From DQG towards DQG+T1+T2, one inequality at a time: methyl azide (CH₃NNN), (4e, 4o)

The model geometry is Cs, with these bond lengths in Å: C–N1 1.43; N1–N2 1.22; N2–N3 1.13; C–H1, C–H2 1.10; C–H3 1.09. Angles: N1–N2–N3 180°, N2–N1–C 122°, H3–C–N1 108°, H1–C–N1 112°. Dihedrals: H1–C–N1–N2 −61°, N2–N1–C–H3 180°. H is the Coulomb Hamiltonian of 4 electrons in the 4 natural orbitals of a ¹A′ CASSCF/cc-pVDZ solution, with 13 inner orbitals (11 a′, 2 a″) kept full. This finite model is defined by its integrals in double precision, and its lower bounds say nothing about the continuum.

Orbitals (Cs labels; main atomic weights):
1 (a″): mixed; N3 2p 61%, N2 2p 20%
2 (a′): π(N2–N3); N3 2p 50%, N2 2p 38%
3 (a′): π*(N2–N3); N3 2p 49%, N2 2p 41%
4 (a″): π*(N–N); N2 2p 40%, N3 2p 37%

The determinant Φ with occupations |2200⟩ lies at −202.8788 hartree. E is H's lowest singlet eigenvalue, in millihartree (mEh) from there, and −E will be called the correlation energy. Starting from the DQG lower bound, how much does each short violated inequality of type T1 or T2 buy?

Energy bounds are rounded outwards (lower ones down, upper ones up). The gaps and percentages that follow come from the printed numbers.

⟨H⟩ is linear in the one- and two-electron density matrices (the moments), so its minimum under conditions that every state obeys is a lower bound, here certified in interval arithmetic. The minimizing moments are called the optimum. With annihilators a, occupations n = a†a and their total N, ⟨B†B⟩ ≥ 0 for any linear combination B of monomials aa (D), a†a† (Q) or a†a (G). For aaa (T1) or a†aa (T2), the three-electron terms cancel in ⟨B†B + BB†⟩ ≥ 0. The moments are spin-invariant, and obey the sum rules ⟨X(N − 4)⟩ = ⟨XS_z⟩ = 0 for X = 1 or a†a.

Full CI (12 ¹A′ functions) gives a state Ψ with the leading weights |2200⟩ 0.935, |1111⟩ 0.024, |2020⟩ 0.020, |0202⟩ 0.018, |0022⟩ 0.0020, |0220⟩ 0.00044 and occupations 1.935, 1.931, 0.069, 0.065. Ψ proves E ≤ −87.429 and is numerically exact, so a lower bound's gap to that is its own slack. DQG gives E ≥ −90.48, a gap of 3.5% of the correlation energy, and DQG+T1+T2 gives E ≥ −88.309 (1.0%, in 0.04 s). Each step below finds a few monomials that expose a violation in the last optimum, imposes the condition on all their combinations (a small block of its matrix), and minimizes again. Progress is given as a share of the way from DQG to DQG+T1+T2. Moments are uncertified, and those of the DQG optimum include the occupations 1.929, 1.925, 0.075, 0.071.

Step 1. The optimum violates T2 on orbitals 1 [mixed], 2 [π(N2–N3)], 3 [π*(N2–N3)] and 4 [π*(N–N)]. Take B₁ = a†₂↓a₁↓a₁↑ and B₂ = a†₃↓a₄↑a₁↓ (braces are anticommutators).
rounded mean of | Ψ | DQG
{B₁†, B₁} = n₁↑n₁↓(1−n₂↓) + (1−n₁↑)(1−n₁↓)n₂↓ = n₂↓ + n₁↑n₁↓ − n₁↑n₂↓ − n₁↓n₂↓ | 0.0385 | 0.0433
{B₂†, B₂} = n₁↓(1−n₃↓)n₄↑ + (1−n₁↓)n₃↓(1−n₄↑) | 0.0080 | 0.0067
{B₁†, B₂} = −[n₁↓ + (1−n₁↓)]a†₁↑a†₃↓a₄↑a₂↓ = −a†₁↑a†₃↓a₄↑a₂↓ | 0.0165 | 0.0186
In the last column the cross term's size exceeds the Cauchy–Schwarz limit √(0.0433×0.0067) = 0.0170. For B = B₁ − 2B₂, ⟨B†B + BB†⟩ = 0.0433 + 4×0.0067 − 4×0.0186 = −0.0043, against 0.0045 in Ψ. Then E ≥ −90.37, up by 0.11, and 5.1% of the way.

Step 2. The optimum violates T1 on orbitals 1 [mixed], 2 [π(N2–N3)], 3 [π*(N2–N3)] and 4 [π*(N–N)]. Take B₁ = a₄↑a₂↓a₂↑ and B₂ = a₃↓a₂↑a₁↑.
rounded mean of | Ψ | after step 1
{B₁†, B₁} = n₂↑n₂↓n₄↑ + (1−n₂↑)(1−n₂↓)(1−n₄↑) = 1 − n₂↑ − n₂↓ − n₄↑ + n₂↑n₂↓ + n₂↑n₄↑ + n₂↓n₄↑ | 0.0377 | 0.0421
{B₂†, B₂} = n₁↑n₂↑n₃↓ + (1−n₁↑)(1−n₂↑)(1−n₃↓) | 0.0073 | 0.0075
{B₁†, B₂} = −[n₂↑ + (1−n₂↑)]a†₂↓a†₄↑a₃↓a₁↑ = −a†₂↓a†₄↑a₃↓a₁↑ | 0.0165 | 0.0190
In the last column the cross term's size exceeds the Cauchy–Schwarz limit √(0.0421×0.0075) = 0.0178. For B = B₁ − 2B₂, ⟨B†B + BB†⟩ = 0.0421 + 4×0.0075 − 4×0.0190 = −0.0039, against 0.0009 in Ψ. Then E ≥ −90.11, up by 0.26, and 17% of the way.

Step 3. The optimum violates T1 on orbitals 1 [mixed], 2 [π(N2–N3)] and 4 [π*(N–N)]. Take B₁ = a₄↓a₂↑a₁↑ and B₂ = a₄↑a₂↓a₁↑.
rounded mean of | Ψ | after step 2
{B₁†, B₁} = n₁↑n₂↑n₄↓ + (1−n₁↑)(1−n₂↑)(1−n₄↓) = 1 − n₁↑ − n₂↑ − n₄↓ + n₁↑n₂↑ + n₁↑n₄↓ + n₂↑n₄↓ | 0.0073 | 0.0076
{B₂†, B₂} = n₁↑n₂↓n₄↑ + (1−n₁↑)(1−n₂↓)(1−n₄↑) | 0.0015 | 0.0008
{B₁†, B₂} = [n₁↑ + (1−n₁↑)]a†₂↑a†₄↓a₄↑a₂↓ = a†₂↑a†₄↓a₄↑a₂↓ | 0.0033 | 0.0038
In the last column the cross term's size exceeds the Cauchy–Schwarz limit √(0.0076×0.0008) = 0.0025. For B = B₁ − 2B₂, ⟨B†B + BB†⟩ = 0.0076 + 4×0.0008 − 4×0.0038 = −0.0044, against 0.0001 in Ψ. Then E ≥ −89.96, up by 0.15, and 24% of the way.

Step 4. The optimum violates T1 on orbitals 1 [mixed], 2 [π(N2–N3)], 3 [π*(N2–N3)] and 4 [π*(N–N)]. Take B₁ = a₄↑a₃↑a₁↓ and B₂ = a₃↓a₃↑a₂↑.
rounded mean of | Ψ | after step 3
{B₁†, B₁} = n₁↓n₃↑n₄↑ + (1−n₁↓)(1−n₃↑)(1−n₄↑) = 1 − n₁↓ − n₃↑ − n₄↑ + n₁↓n₃↑ + n₁↓n₄↑ + n₃↑n₄↑ | 0.0073 | 0.0088
{B₂†, B₂} = n₂↑n₃↑n₃↓ + (1−n₂↑)(1−n₃↑)(1−n₃↓) | 0.0007 | 0.0001
{B₁†, B₂} = [n₃↑ + (1−n₃↑)]a†₁↓a†₄↑a₃↓a₂↑ = a†₁↓a†₄↑a₃↓a₂↑ | 0.0022 | 0.0029
In the last column the cross term's size exceeds the Cauchy–Schwarz limit √(0.0088×0.0001) = 0.0009. For B = B₁ − 2B₂, ⟨B†B + BB†⟩ = 0.0088 + 4×0.0001 − 4×0.0029 = −0.0024, against 0.0013 in Ψ. Then E ≥ −89.83, up by 0.13, and 30% of the way.

Step 5. The optimum violates T1 on orbitals 1 [mixed], 2 [π(N2–N3)], 3 [π*(N2–N3)] and 4 [π*(N–N)]. Take B₁ = a₄↓a₄↑a₂↑ and B₂ = a₄↓a₃↑a₁↑.
rounded mean of | Ψ | after step 4
{B₁†, B₁} = n₂↑n₄↑n₄↓ + (1−n₂↑)(1−n₄↑)(1−n₄↓) = 1 − n₂↑ − n₄↑ − n₄↓ + n₂↑n₄↑ + n₂↑n₄↓ + n₄↑n₄↓ | 0.0378 | 0.0409
{B₂†, B₂} = n₁↑n₃↑n₄↓ + (1−n₁↑)(1−n₃↑)(1−n₄↓) | 0.0155 | 0.0169
{B₁†, B₂} = [n₄↓ + (1−n₄↓)]a†₂↑a†₄↑a₃↑a₁↑ = a†₂↑a†₄↑a₃↑a₁↑ | −0.0241 | −0.0268
In the last column the cross term's size exceeds the Cauchy–Schwarz limit √(0.0409×0.0169) = 0.0263. For B = 2B₁ + 3B₂, ⟨B†B + BB†⟩ = 4×0.0409 + 9×0.0169 − 12×0.0268 = −0.0059, against 0.0015 in Ψ. Then E ≥ −89.76, up by 0.07, and 33% of the way.

Step 6. The optimum violates T1 on orbitals 1 [mixed], 2 [π(N2–N3)], 3 [π*(N2–N3)] and 4 [π*(N–N)]. Take B₁ = a₄↑a₂↓a₁↑ and B₂ = a₃↑a₂↓a₂↑.
rounded mean of | Ψ | after step 5
{B₁†, B₁} = n₁↑n₂↓n₄↑ + (1−n₁↑)(1−n₂↓)(1−n₄↑) = 1 − n₁↑ − n₂↓ − n₄↑ + n₁↑n₂↓ + n₁↑n₄↑ + n₂↓n₄↑ | 0.00153 | 0.00154
{B₂†, B₂} = n₂↑n₂↓n₃↑ + (1−n₂↑)(1−n₂↓)(1−n₃↑) | 0.00069 | 0.00060
{B₁†, B₂} = [n₂↓ + (1−n₂↓)]a†₁↑a†₄↑a₃↑a₂↑ = a†₁↑a†₄↑a₃↑a₂↑ | −0.00102 | −0.00106
In the last column the cross term's size exceeds the Cauchy–Schwarz limit √(0.00154×0.00060) = 0.00096. For B = B₁ + 2B₂, ⟨B†B + BB†⟩ = 0.00154 + 4×0.00060 − 4×0.00106 = −0.00030, against 0.00021 in Ψ. Then E ≥ −89.75, up by 0.01, and 34% of the way.

Step 7. The optimum violates T1 on orbitals 1 [mixed], 2 [π(N2–N3)], 3 [π*(N2–N3)] and 4 [π*(N–N)]. Take B₁ = a₃↑a₁↓a₁↑, B₂ = a₄↑a₂↑a₁↓, B₃ = a₄↑a₃↑a₁↓ and B₄ = a₃↓a₃↑a₂↑.
rounded mean of | Ψ | after step 6
{B₁†, B₁} = n₁↑n₁↓n₃↑ + (1−n₁↑)(1−n₁↓)(1−n₃↑) = 1 − n₁↑ − n₁↓ − n₃↑ + n₁↑n₁↓ + n₁↑n₃↑ + n₁↓n₃↑ | 0.03777 | 0.04026
{B₂†, B₂} = n₁↓n₂↑n₄↑ + (1−n₁↓)(1−n₂↑)(1−n₄↑) | 0.01546 | 0.01735
{B₃†, B₃} = n₁↓n₃↑n₄↑ + (1−n₁↓)(1−n₃↑)(1−n₄↑) | 0.00727 | 0.00886
{B₄†, B₄} = n₂↑n₃↑n₃↓ + (1−n₂↑)(1−n₃↑)(1−n₃↓) | 0.00069 | 0.00072
{B₁†, B₂} = −[n₁↓ + (1−n₁↓)]a†₁↑a†₃↑a₄↑a₂↑ = −a†₁↑a†₃↑a₄↑a₂↑ | 0.02413 | 0.02643
{B₁†, B₃} = [n₁↓n₃↑ − (1−n₁↓)(1−n₃↑)]a†₁↑a₄↑ = −(1 − n₁↓ − n₃↑)a†₁↑a₄↑ | 0.00078 | 0.00053
{B₁†, B₄} = −[n₃↑ + (1−n₃↑)]a†₁↑a†₁↓a₃↓a₂↑ = −a†₁↑a†₁↓a₃↓a₂↑ | 0.00010 | 0.00007
{B₂†, B₃} = [n₁↓n₄↑ − (1−n₁↓)(1−n₄↑)]a†₂↑a₃↑ = −(1 − n₁↓ − n₄↑)a†₂↑a₃↑ | 0.00008 | −0.00019
{B₂†, B₄} = −[n₂↑ + (1−n₂↑)]a†₁↓a†₄↑a₃↓a₃↑ = −a†₁↓a†₄↑a₃↓a₃↑ | −0.00005 | 0.00034
{B₃†, B₄} = [n₃↑ + (1−n₃↑)]a†₁↓a†₄↑a₃↓a₂↑ = a†₁↓a†₄↑a₃↓a₂↑ | 0.00222 | 0.00253
For B = 2B₁ − 3B₂ − B₃ + 3B₄, the last column gives ⟨B†B + BB†⟩ = 4×0.04026 + 9×0.01735 + 0.00886 + 9×0.00072 − 12×0.02643 − 4×0.00053 + 12×0.00007 − 6×0.00019 − 18×0.00034 − 6×0.00253 = −0.00835, against 0.00028 in Ψ. Then E ≥ −89.74, up by 0.01, and 34% of the way.

Step 8. The optimum violates T1 on orbitals 1 [mixed], 2 [π(N2–N3)], 3 [π*(N2–N3)] and 4 [π*(N–N)]. Take B₁ = a₄↓a₄↑a₃↑, B₂ = a₄↓a₂↑a₁↑ and B₃ = a₃↑a₂↓a₂↑.
rounded mean of | Ψ | after step 7
{B₁†, B₁} = n₃↑n₄↑n₄↓ + (1−n₃↑)(1−n₄↑)(1−n₄↓) = 1 − n₃↑ − n₄↑ − n₄↓ + n₃↑n₄↑ + n₃↑n₄↓ + n₄↑n₄↓ | 0.93728 | 0.93156
{B₂†, B₂} = n₁↑n₂↑n₄↓ + (1−n₁↑)(1−n₂↑)(1−n₄↓) | 0.00727 | 0.00882
{B₃†, B₃} = n₂↑n₂↓n₃↑ + (1−n₂↑)(1−n₂↓)(1−n₃↑) | 0.00069 | 0.00073
{B₁†, B₂} = [n₄↓ + (1−n₄↓)]a†₃↑a†₄↑a₂↑a₁↑ = a†₃↑a†₄↑a₂↑a₁↑ | 0.06096 | 0.06935
{B₁†, B₃} = [n₃↑ + (1−n₃↑)]a†₄↑a†₄↓a₂↓a₂↑ = a†₄↑a†₄↓a₂↓a₂↑ | −0.01630 | −0.01215
{B₂†, B₃} = −[n₂↑ + (1−n₂↑)]a†₁↑a†₄↓a₃↑a₂↓ = −a†₁↑a†₄↓a₃↑a₂↓ | −0.00222 | −0.00255
For B = B₁ − 16B₂ − 36B₃, the last column gives ⟨B†B + BB†⟩ = 0.93156 + 256×0.00882 + 1296×0.00073 − 32×0.06935 + 72×0.01215 − 1152×0.00255 = −0.14644, against 0.35808 in Ψ. Then E ≥ −89.74, with no visible gain.

Some later steps, taken in the same way:
step | type | the block's lowest eigenvalue | E ≥ | of the way | gap over −E
10 | T1 | −0.000051 | −89.71 | 35% | 2.6%
15 | T1 | −0.000034 | −89.68 | 37% | 2.6%
20 | T1 | −0.000062 | −89.67 | 37% | 2.6%
30 | T1 | −0.000003 | −89.67 | 37% | 2.6%
36 | T1 | −0.000002 | −89.66 | 38% | 2.6%

At step 10, withdrawing the block of step 1, 2, 3, 4, 5, 6, 7 or 8 would cost under 0.01, under 0.01, 0.02, under 0.01, under 0.01, 0.02, under 0.01 or 0.03 mEh. After step 36 the search finds nothing more to add. After step 36, the whole matrices still have an eigenvalue of −0.00005 in T1 and −0.0025 in T2.